Choosing N-representability conditions beyond P, Q and G: one C–C σ bond and two C–H σ bonds of isopentane with its C2–H10 bond stretched to 1.80 Å

Isopentane (C₅H₁₂, SMILES CCC(C)C, with its heavy atoms numbered from the left), with its C2–H10 bond stretched from 1.09 to 1.80 Å. Bond lengths in Å: C2–C3 1.53; C2–H9 1.09. We keep 6 electrons in 6 atom-centred combinations of RHF/6-31G orbitals, and freeze the other 36. They are 1 = sp(C2→C3), 2 = sp(C3→C2), 3 = sp(C2→H9), 4 = s(H9), 5 = sp(C2→H10), 6 = s(H10).

H = Σ h_pq E_pq + ½ Σ (pq|rs)(E_pq E_rs − δ_qr E_ps), where E_pq = a_p†a_q + b_p†b_q, and a and b annihilate up and down electrons. Our bounds are for this finite model, defined by these rounded integrals, with h_pq = h_qp, (pq|rs) = (qp|rs) = (rs|pq) and all others zero. Repulsion integrals under 6 were replaced by their mean field. All energies are in millihartree.
h11 = −2698, h22 = −2076, h33 = −2722, h44 = −2044, h55 = −2559, h66 = −1767, h12 = −456, h13 = −121, h14 = −78, h15 = −64, h16 = −10, h23 = −72, h24 = −38, h25 = −22, h26 = −13, h34 = −402, h35 = −63, h36 = −9, h45 = −16, h46 = −20, h56 = −88
(11|11) = 799, (11|22) = 488, (11|33) = 646, (11|44) = 370, (11|55) = 601, (11|66) = 274, (22|22) = 799, (22|33) = 366, (22|44) = 259, (22|55) = 355, (22|66) = 210, (33|33) = 810, (33|44) = 494, (33|55) = 611, (33|66) = 276, (44|44) = 817, (44|55) = 363, (44|66) = 211, (55|55) = 662, (55|66) = 338, (66|66) = 657
(12|12) = 14, (13|13) = 66, (14|14) = 6, (15|15) = 62, (34|34) = 14, (35|35) = 64, (45|45) = 6, (56|56) = 9
(11|12) = 19, (11|13) = 25, (11|14) = 23, (11|15) = 11, (11|34) = −22, (11|35) = −24, (11|45) = 13, (11|56) = −27, (22|12) = 13, (22|13) = 22, (22|14) = 14, (22|23) = −22, (22|24) = −6, (22|25) = −20, (22|26) = −6, (22|34) = −6, (22|35) = −20, (22|56) = −10, (33|12) = −6, (33|13) = 29, (33|14) = 7, (33|15) = −23, (33|23) = 19, (33|25) = 12, (33|35) = 14, (33|56) = −28, (44|13) = 25, (44|14) = −22, (44|15) = −21, (44|23) = 12, (44|34) = 24, (44|35) = 6, (44|45) = −27, (44|46) = −8, (44|56) = −8, (55|13) = −7, (55|14) = 16, (55|15) = 26, (55|23) = 12, (55|25) = 14, (55|34) = −15, (55|35) = 27, (55|45) = 15, (55|56) = −17, (66|13) = −10, (66|15) = 22, (66|25) = 9, (66|35) = 22, (66|45) = 11
(13|14) = −6, (13|15) = −11, (13|34) = 6, (13|35) = −8, (13|45) = −6, (14|15) = 6, (15|16) = −6, (15|35) = 13, (15|45) = 6, (35|36) = −6

How cheaply can we bound the energy E of the lowest singlet to within 0.4? The variational 2-RDM (two-electron reduced density matrix) lower bound, or bootstrap, is a semidefinite program. Its unknowns are the one- and two-body moments (expectation values), and it minimizes ⟨H⟩ under conditions that the true state meets. The moments that it finds, the minimizer, need not be those of any state. They can be taken real, and averaged over spin rotations. We start with the sum rules ⟨N⟩ = 6, ⟨E_pq N⟩ = 6⟨E_pq⟩ and ⟨S²⟩ = 0, and with ⟨O†O⟩ ≥ 0 for every O that removes two electrons (the P condition), adds two (Q) or moves one (G). At each step we try further conditions, going on to larger ones, up to a limit, if none gains much. We shortlist them by their results, and from that list keep the cheapest that meets the target, or else the cheapest that gains at least three quarters as much as the best.

For orbital 1, say, α1 = a1†a1, β1 = b1†b1, α1′ = 1 − α1, n1 = E11, q1 = n1 − 1, S1 is its spin, and s1 projects on single occupation. A configuration lists the number of electrons in each orbital. The upper bound comes from a trial state, here the lowest singlet eigenvector, at −9758.167. Its main configurations, with their weights rounded down, are 111111 24.1%, 112011 10.2%, 201111 8.8%, 021111 8.1%, 110211 6.6%, 111102 6.0%. Numbers are computed in floating point unless they are called proved. Proved bounds are rounded outwards. Unproved energies and gains can be off by 1 in their last digit, as we round them so that they add up. Working uses the printed numbers, an expectation value given without working uses the unrounded moments, and a 0 may be a small number rounded.

Step 1. P, Q and G give −9763.191, which leaves a gap of 5.024. We show a few of the moments, rounded, in units of 10⁻⁴. We mostly pick ones that differ a lot from the trial state's, or that a test below depends on.
moment | meaning | trial state | minimizer
S1·S5 | spin correlation of sp(C2→C3) and sp(C2→H10) | 162 | 219
S3·S4 | spin correlation of sp(C2→H9) and s(H9) | −4361 | −4428
S3·S5 | spin correlation of sp(C2→H9) and sp(C2→H10) | 171 | 235
S4·S6 | spin correlation of s(H9) and s(H10) | 166 | 229
S5·S6 | spin correlation of sp(C2→H10) and s(H10) | −5237 | −5281
E31 | an electron from sp(C2→C3) to sp(C2→H9) | 16 | 32
E53 | an electron from sp(C2→H9) to sp(C2→H10) | 249 | 254
Against the trial state, the minimizer changes the terms of H that move no electrons by −7.96. Among the others, it saves most on moving an electron from sp(C2→C3) to sp(C2→H9) (−0.48), then an electron from sp(C2→H9) to sp(C2→H10) (−0.29), then a pair from sp(C2→H9) to sp(C2→H10) (−0.27).

Erdahl's T1 condition is ⟨O†O + OO†⟩ ≥ 0 for any sum O of products of three annihilators. The three-body terms cancel. T2 is like T1, but for products of a creator followed by two annihilators. The negative eigenvalues of the whole T1 matrix, over spin orbitals, add up to −1198 in those units, with most weight on products of the orbitals 345 (6%), 125 (6%), 346 (5%) and 456 (5%). Those of T2 add up to −5440, led by 5†56 (3%), 6†56 (3%), 6†34 (2%) and 5†34 (2%).

To find the numbered tests, we scan thousands of simple inequalities at the minimizer, and pick a few that it breaks, favouring short ones with a large estimated gain. For contrast, we sometimes add one that it meets.

(1) This tests the spins and occupations of sp(C2→H9), sp(C2→H10) and s(H10) with the T2 operators u = b5†a5a6, v = b2†a2a6 and w = b3†a3a6, writing (u,v) for ⟨u†v + vu†⟩.
(u,u) = ⟨α5β5′α6 + α5′β5α6′⟩ = ⟨½ s5 + ⅔ S5·S6⟩ = ½(7047) + ⅔(−5281) ≈ 2.8
(v,v) = ⟨α2β2′α6 + α2′β2α6′⟩ = ⟨½ s2 + ⅔ S2·S6⟩ = ½(5921) + ⅔(200) ≈ 3094
(w,w) = ⟨α3β3′α6 + α3′β3α6′⟩ = ⟨½ s3 + ⅔ S3·S6⟩ = ½(5905) + ⅔(−239) ≈ 2793
(u,v) = ⟨−a2†b5†b2a5⟩ = ⟨⅔ S2·S5⟩ = ⅔(−222) = −148
(u,w) = ⟨−a3†b5†b3a5⟩ = ⟨⅔ S3·S5⟩ = ⅔(235) ≈ 157
(v,w) = ⟨−a2†b3†b2a3⟩ = ⟨⅔ S2·S3⟩ = ⅔(−120) = −80
For O = 20u + v − w, (O,O) = 400(2.8) + 3094 + 2793 + 40(−148) − 40(157) − 2(−80) = −5033, which is impossible. The trial state gives 3583. Mixing in 5033/8616 ≈ 58% of the trial state would repair it, so alone it can close at most that much of the gap.

(2) This tests the amplitude for moving two electrons from sp(C2→C3) to s(H9) and sp(C2→H10) with the T1 operators u = a3a4b5, v = a1b1a3 and w = b3a4a5.
(u,u) = ⟨α3α4β5 + α3′α4′β5′⟩ = ⟨¼ + ¼ q3q4 + ¼ q3q5 + ¼ q4q5 + ⅓ S3·S4 − ⅓ S3·S5 − ⅓ S4·S5⟩ = 2500 + ¼(−4080) + ¼(−332) + ¼(317) + ⅓(−4428) − ⅓(235) − ⅓(−236) ≈ 0.6
(v,v) = ⟨α1β1α3 + α1′β1′α3′⟩ = ⟨½ − ½ s1 + ½ q1q3⟩ = 5000 − ½(5903) + ½(−177) = 1960
(w,w) = ⟨β3α4α5 + β3′α4′α5′⟩ = ⟨¼ + ¼ q3q4 + ¼ q3q5 + ¼ q4q5 − ⅓ S3·S4 − ⅓ S3·S5 + ⅓ S4·S5⟩ = 2500 + ¼(−4080) + ¼(−332) + ¼(317) − ⅓(−4428) − ⅓(235) + ⅓(−236) ≈ 2795
(u,v) = ⟨a4†b5†b1a1⟩ = ⟨½ E41E51⟩ = ½(−128) = −64
(u,w) = ⟨−a3†b5†b3a5⟩ = ⟨⅔ S3·S5⟩ = ⅔(235) ≈ 157
(v,w) = 0
For O = 20u + v − w, (O,O) = 400(0.6) + 1960 + 2795 + 40(−64) − 40(157) − 2(0) = −3845, which is impossible. The trial state gives 4116. So alone it can close at most 3845/7961 ≈ 48% of the gap.

Braces limit O to some orbitals. Three sets in braces give the orbitals for each of O's three factors. Doublet or quartet limits O to that spin. We can ask that a few orbitals have a positive reduced density matrix, with only the electron numbers and spins that the other orbitals can complete. Its higher moments are new unknowns, shared with any other condition on those orbitals.
A condition's cost is its number of Lagrange multipliers: one for an equation or inequality, and r(r + 1)/2 for each spin block with r rows, which makes 2034 for P, Q and G. Its least eigenvalue is that of its matrix at the current minimizer, in the moments' units, with a row for each distinct product of operators. Its gain is the rise in the bound when we add it and solve again. A density matrix has a row for each allowed state. Higher moments are chosen to make the least eigenvalue as large as possible, even where kept conditions share them.
To search for good orbitals for a type of condition, we estimate the gains of many choices, solve with up to three of the most promising, and list the best. Other candidates may just take the orbitals of a numbered test. In all we solve with 17 conditions, and list 9.
condition | cost | least eigenvalue | gain
(1) alone | 1 | – | 0.252
(2) alone | 1 | – | 0.162
(1) with any coefficients | 6 | −13 | 0.254
quartet T1 on {1,2,3,4,5} | 55 | −11 | 0.278
T2 on {1,2}†{6}{2,5,6} | 65 | −17 | 0.319
doublet T1 on {3,5}{4,6}{3,4,6} | 105 | −23 | 0.871
density matrix of {3,4,6} | 105 | −1.8 | 0.681
T1 on {1,3,4,5} | 220 | −20 | 0.730
quartet T2 on {3,4,5,6} | 300 | −26 | 1.106
We keep doublet T1 on {3,5}{4,6}{3,4,6}, and the gap falls to 4.153.

Step 2.
moment | meaning | trial state | minimizer
S1·S2 | spin correlation of sp(C2→C3) and sp(C3→C2) | −4351 | −4420
S1·S5 | spin correlation of sp(C2→C3) and sp(C2→H10) | 162 | 230
S2·S6 | spin correlation of sp(C3→C2) and s(H10) | 151 | 211
E31 | an electron from sp(C2→C3) to sp(C2→H9) | 16 | 25
E53 | an electron from sp(C2→H9) to sp(C2→H10) | 249 | 282

The negative eigenvalues of T1 add up to −894, led by 125 (7%), 126 (7%), 156 (5%) and 256 (5%). Those of T2 add up to −3901, led by 5†12 (3%), 6†12 (3%), 5†56 (2%) and 1†56 (2%).

(3) This tests the amplitude for moving an electron from sp(C3→C2) to sp(C2→H10) with the T2 operators u = b1†a1a2, v = b1†a1a5 and w = b5†a2a5.
(u,u) = ⟨α1β1′α2 + α1′β1α2′⟩ = ⟨½ s1 + ⅔ S1·S2⟩ = ½(5902) + ⅔(−4420) ≈ 4.3
(v,v) = ⟨α1β1′α5 + α1′β1α5′⟩ = ⟨½ s1 + ⅔ S1·S5⟩ = ½(5902) + ⅔(230) ≈ 3104
(w,w) = ⟨α2α5β5′ + α2′α5′β5⟩ = ⟨½ s5 + ⅔ S2·S5⟩ = ½(7037) + ⅔(−235) ≈ 3362
(u,v) = ⟨a5†a2α1 − a5†a2β1⟩ = ⟨−⅙ E52 − ⅙ E52q1 − ⅓ E12E51⟩ = −⅙(−137) − ⅙(−287) − ⅓(515) = −101
(u,w) = ⟨a1†b5†b1a5⟩ = ⟨−⅔ S1·S5⟩ = −⅔(230) ≈ −153
(v,w) = ⟨−a1†b5†b1a2⟩ = ⟨−⅙ E52 − ⅙ E52q1 − ⅓ E12E51⟩ = −⅙(−137) − ⅙(−287) − ⅓(515) = −101
For O = 20u + v + w, (O,O) = 400(4.3) + 3104 + 3362 + 40(−101) + 40(−153) + 2(−101) = −2176, which is impossible. The trial state gives 3606.

(4) The spin of sp(C3→C2) can couple to sp(C2→C3) only while that holds one electron, and S1·S2 is −¾ in a singlet and ¼ in a triplet. So S1·S2 ≥ −¾ s1.
⟨¾ s1 + S1·S2⟩ = ¾(5902) + (−4420) = 6.5, so it holds. The trial state gives 22.

(5) This tests the amplitude for moving two electrons from sp(C3→C2) and sp(C2→H10) to s(H10) with the T1 operators u = a1a2b5, v = a1a6b6 and w = b1a2a5.
(u,u) = ⟨α1α2β5 + α1′α2′β5′⟩ = ⟨¼ + ¼ q1q2 + ¼ q1q5 + ¼ q2q5 + ⅓ S1·S2 − ⅓ S1·S5 − ⅓ S2·S5⟩ = 4
(v,v) = ⟨α1α6β6 + α1′α6′β6′⟩ = ⟨½ − ½ s6 + ½ q1q6⟩ = 1586
(w,w) = ⟨β1α2α5 + β1′α2′α5′⟩ = ⟨¼ + ¼ q1q2 + ¼ q1q5 + ¼ q2q5 − ⅓ S1·S2 − ⅓ S1·S5 + ⅓ S2·S5⟩ = 2794
(u,v) = ⟨a6†b6†b5a2⟩ = ⟨½ E62E65⟩ = −79
(u,w) = ⟨−a1†b5†b1a5⟩ = ⟨⅔ S1·S5⟩ = 153
(v,w) = 0
For O = 20u + v − w, (O,O) = 400(4) + 1586 + 2794 + 40(−79) − 40(153) − 2(0) = −3300, which is impossible. The trial state gives 2219. So alone it can close at most 3300/5519 ≈ 60% of the gap.

We solve with 26 conditions, and list 12. From a long list like this one we also drop some at random, but never the best of all.
condition | cost | least eigenvalue | gain
(5) alone | 1 | – | 0.171
(4) for every choice of orbitals | 30 | – | 0.000
T1 on {1}{2,6}{5,6} | 34 | −12 | 0.255
doublet T1 on {1,5}{2,6}{1,2,6} | 105 | −20 | 0.634
density matrix of {1,2,5} | 105 | −1.6 | 0.534
T2 on {1,5}†{1,2}{2,5} | 126 | −10 | 0.232
T2 on {1,2,5,6}†{2}{1,2,5} | 246 | −20 | 0.464
quartet T2 on {3,4,5,6} | 300 | −11 | 0.271
quartet T2 on {1,2,3,5} | 300 | −12 | 0.717
density matrices of {1,2,3}, {1,2,5}, {1,2,6} and {1,5,6} | 420 | −1.6 | 0.826
T2 on {1,3,4,5,6}†{1,2}{2,5} | 750 | −23 | 0.869
T1 on {1,2,3,4,5} | 875 | −27 | 1.865
We keep T1 on {1,2,3,4,5}, and the gap falls to 2.288.

Step 3. The unit is now 10⁻⁵.
moment | meaning | trial state | minimizer
S1·S5 | spin correlation of sp(C2→C3) and sp(C2→H10) | 1621 | 2064
S2·S6 | spin correlation of sp(C3→C2) and s(H10) | 1505 | 1948
E51² | a pair from sp(C2→C3) to sp(C2→H10) | −416 | −911
E53² | a pair from sp(C2→H9) to sp(C2→H10) | −674 | −1017
E51E62 | electrons from sp(C2→C3) to sp(C2→H10) and from sp(C3→C2) to s(H10) | 653 | 1392

The negative eigenvalues of T1 add up to −4058, led by 156 (7%), 256 (7%), 126 (7%) and 125 (7%). Those of T2 add up to −17693, led by 6†56 (4%), 5†56 (4%), 6†25 (3%) and 1†56 (3%).

(6) This tests the amplitude for moving an electron from sp(C2→C3) to s(H10) with the T1 operators u = a1a2b6, v = a5a6b6, w = a2a6b6 and x = a1b2a6.
(u,u) = ⟨α1α2β6 + α1′α2′β6′⟩ = ⟨¼ + ¼ q1q2 + ¼ q1q6 + ¼ q2q6 + ⅓ S1·S2 − ⅓ S1·S6 − ⅓ S2·S6⟩ = 187
(v,v) = ⟨α5α6β6 + α5′α6′β6′⟩ = ⟨½ − ½ s6 + ½ q5q6⟩ = 69
(w,w) = ⟨α2α6β6 + α2′α6′β6′⟩ = ⟨½ − ½ s6 + ½ q2q6⟩ = 13422
(x,x) = ⟨α1β2α6 + α1′β2′α6′⟩ = ⟨¼ + ¼ q1q2 + ¼ q1q6 + ¼ q2q6 − ⅓ S1·S2 + ⅓ S1·S6 − ⅓ S2·S6⟩ = 27875
(u,v) = ⟨a5†a6†a2a1⟩ = ⟨⅙ E51E62 − ⅙ E61E52⟩ = −55
(u,w) = ⟨a6†a1 − a6†a1α2 − a6†a1β6⟩ = ⟨⅓ E61 − ½ E61n6 − ⅙ E61q2 + ⅙ E21E62⟩ = −1245
(u,x) = ⟨−a2†b6†b2a6⟩ = ⟨⅔ S2·S6⟩ = 1299
(v,w) = ⟨−a5†a2 + a5†a2α6 + a5†a2β6⟩ = ⟨½ E52q6⟩ = 626
(v,x) = ⟨−a5†b6†b2a1⟩ = ⟨−⅓ E51E62 − ⅙ E61E52⟩ = −752
(w,x) = ⟨−a2†b6†b2a1⟩ = ⟨−⅙ E61 − ⅙ E61q2 − ⅓ E21E62⟩ = 1647
For O = 14u − 11v + 2w − x, (O,O) = 196(187) + 121(69) + 4(13422) + 27875 − 308(−55) + 56(−1245) − 28(1299) − 44(626) + 22(−752) − 4(1647) = −13264, which is impossible. The trial state gives 18584.

We solve with 13 conditions, and list 6.
condition | cost | least eigenvalue | gain
(6) with any coefficients | 10 | −41 | 0.031
quartet T1 | 210 | −61 | 0.056
T1 on {1,2,5,6} | 220 | −195 | 0.351
quartet T2 on {1,2,5,6} | 300 | −139 | 0.271
T2 on {1,2,5,6}†{1,2}{1,2,6} | 606 | −131 | 0.237
density matrix of {2,3,5,6} | 860 | −3.7 | 0.783
We keep the density matrix of {2,3,5,6}, and the gap falls to 1.505.

Step 4. The unit is now 10⁻⁴.
moment | meaning | trial state | minimizer
S1·S3 | spin correlation of sp(C2→C3) and sp(C2→H9) | 107 | 122
S1·S5 | spin correlation of sp(C2→C3) and sp(C2→H10) | 162 | 178
S2·S4 | spin correlation of sp(C3→C2) and s(H9) | 106 | 121
E31 | an electron from sp(C2→C3) to sp(C2→H9) | 16 | 25
E51² | a pair from sp(C2→C3) to sp(C2→H10) | −42 | −80
Against the trial state, the minimizer changes the terms of H that move no electrons by −2.14. Among the others, it saves most on moving an electron from sp(C2→C3) to sp(C2→H9) (−0.24), then a pair from sp(C2→C3) to sp(C2→H10) (−0.24), then a pair from sp(C2→H9) to sp(C2→H10) (−0.20).

The negative eigenvalues of T1 add up to −363, led by 125 (6%), 126 (6%), 156 (6%) and 356 (5%). Those of T2 add up to −1413, led by 6†12 (3%), 1†56 (3%), 6†25 (2%) and 5†56 (2%).

We solve with 11 conditions, and list 5.
condition | cost | least eigenvalue | gain
quartet T1 | 210 | −7.1 | 0.049
T2 on {1,3,4,5,6}†{3}{4,6} | 265 | −1.2 | 0.001
doublet T1 on {2,5,6}{2,5,6}{1,3,4,5,6} | 630 | −13 | 0.172
density matrix of {1,2,3,5} | 860 | −0.18 | 0.446
T1 on {1,2,3,5,6} | 875 | −14 | 0.153
We keep the density matrix of {1,2,3,5}, and the gap falls to 1.059.

Step 5.
moment | meaning | trial state | minimizer
S3·S5 | spin correlation of sp(C2→H9) and sp(C2→H10) | 171 | 185
S3·S6 | spin correlation of sp(C2→H9) and s(H10) | −183 | −198
S4·S6 | spin correlation of s(H9) and s(H10) | 166 | 180
E41 | an electron from sp(C2→C3) to s(H9) | 13 | 26
E53² | a pair from sp(C2→H9) to sp(C2→H10) | −67 | −98

The negative eigenvalues of T1 add up to −360, led by 156 (6%), 134 (6%), 126 (5%) and 234 (5%). Those of T2 add up to −1409, led by 6†25 (3%), 5†16 (3%), 6†12 (3%) and 1†56 (3%).

T2′ extends T2 by letting each of its two squares add its own single annihilators, on any of the same orbitals, to O.
We solve with 18 conditions, and list 8.
condition | cost | least eigenvalue | gain
quartet T2 on {1,2,3} | 45 | 12 | 0.000
doublet T1 on {1,2,5,6} | 210 | −11 | 0.036
doublet T1 on {2,5,6}{2,5,6}{1,3,4,5,6} | 630 | −12 | 0.091
T2 on {1,2,3,5,6}†{3}{3,4,5,6} | 750 | −2.9 | 0.017
density matrix of {2,3,4,5} | 860 | −0.12 | 0.260
T1 on {1,3,4,5,6} | 875 | −12 | 0.101
T2′ on {2,4,5}†{1,3,4,6}{1,3,4,6} | 2001 | −5.8 | 0.106
doublet T1 | 2485 | −21 | 0.535
We keep doublet T1, and the gap falls to 0.524.

Step 6.
moment | meaning | trial state | minimizer
S1·S3 | spin correlation of sp(C2→C3) and sp(C2→H9) | 107 | 114
S2·S3 | spin correlation of sp(C3→C2) and sp(C2→H9) | −112 | −118
S2·S4 | spin correlation of sp(C3→C2) and s(H9) | 106 | 113
E31 | an electron from sp(C2→C3) to sp(C2→H9) | 16 | 20
E41 | an electron from sp(C2→C3) to s(H9) | 13 | 15

The negative eigenvalues of T1 add up to −8, led by 126 (29%), 345 (29%), 125 (8%) and 346 (8%). Those of T2 add up to −233, led by 4†34 (6%), 3†34 (4%), 6†56 (2%) and 6†45 (2%).

We solve with 8 conditions, and list 3.
condition | cost | least eigenvalue | gain
quartet T2 on {1,2,3,4} | 300 | 4.4 | 0.000
density matrix of {1,3,4,5} | 860 | −0.08 | 0.219
T1 on {1,2,3,4,6} | 875 | 0.65 | 0.000
We keep the density matrix of {1,3,4,5}, and the gap falls to 0.305.

These six additions cost 6045, and meet the target. Leaving out each addition in turn would lose 0.000, 0.000, 0.310, 0.235, 0.470 and 0.219. So T1 on {1,2,3,4,5}, the costliest that the target can spare, could now be dropped, which would save 875 and leave a gap of 0.305. For comparison, P, Q and G would leave 0.922 with all of T1 at a cost of 2695, or 0.081 with all of T2′ at a cost of 30201.

For the conditions that we kept, the Lagrange multipliers write H as a constant plus terms with nonnegative expectation values (a sum-of-squares certificate, too long to print). Rounding them and the trial state, checking in exact arithmetic and rounding the result outwards proves −9758.474 ≤ E ≤ −9758.167.
Evaluating the certificate in the trial state shows where the remaining gap is, rounded so as to add up: 0.009 in P, 0.018 in Q, 0.090 in G, 0.011 in the density matrix of {2,3,5,6}, 0.010 in the density matrix of {1,2,3,5}, 0.152 in doublet T1 and 0.015 in the density matrix of {1,3,4,5}. The other conditions have under 0.001 each.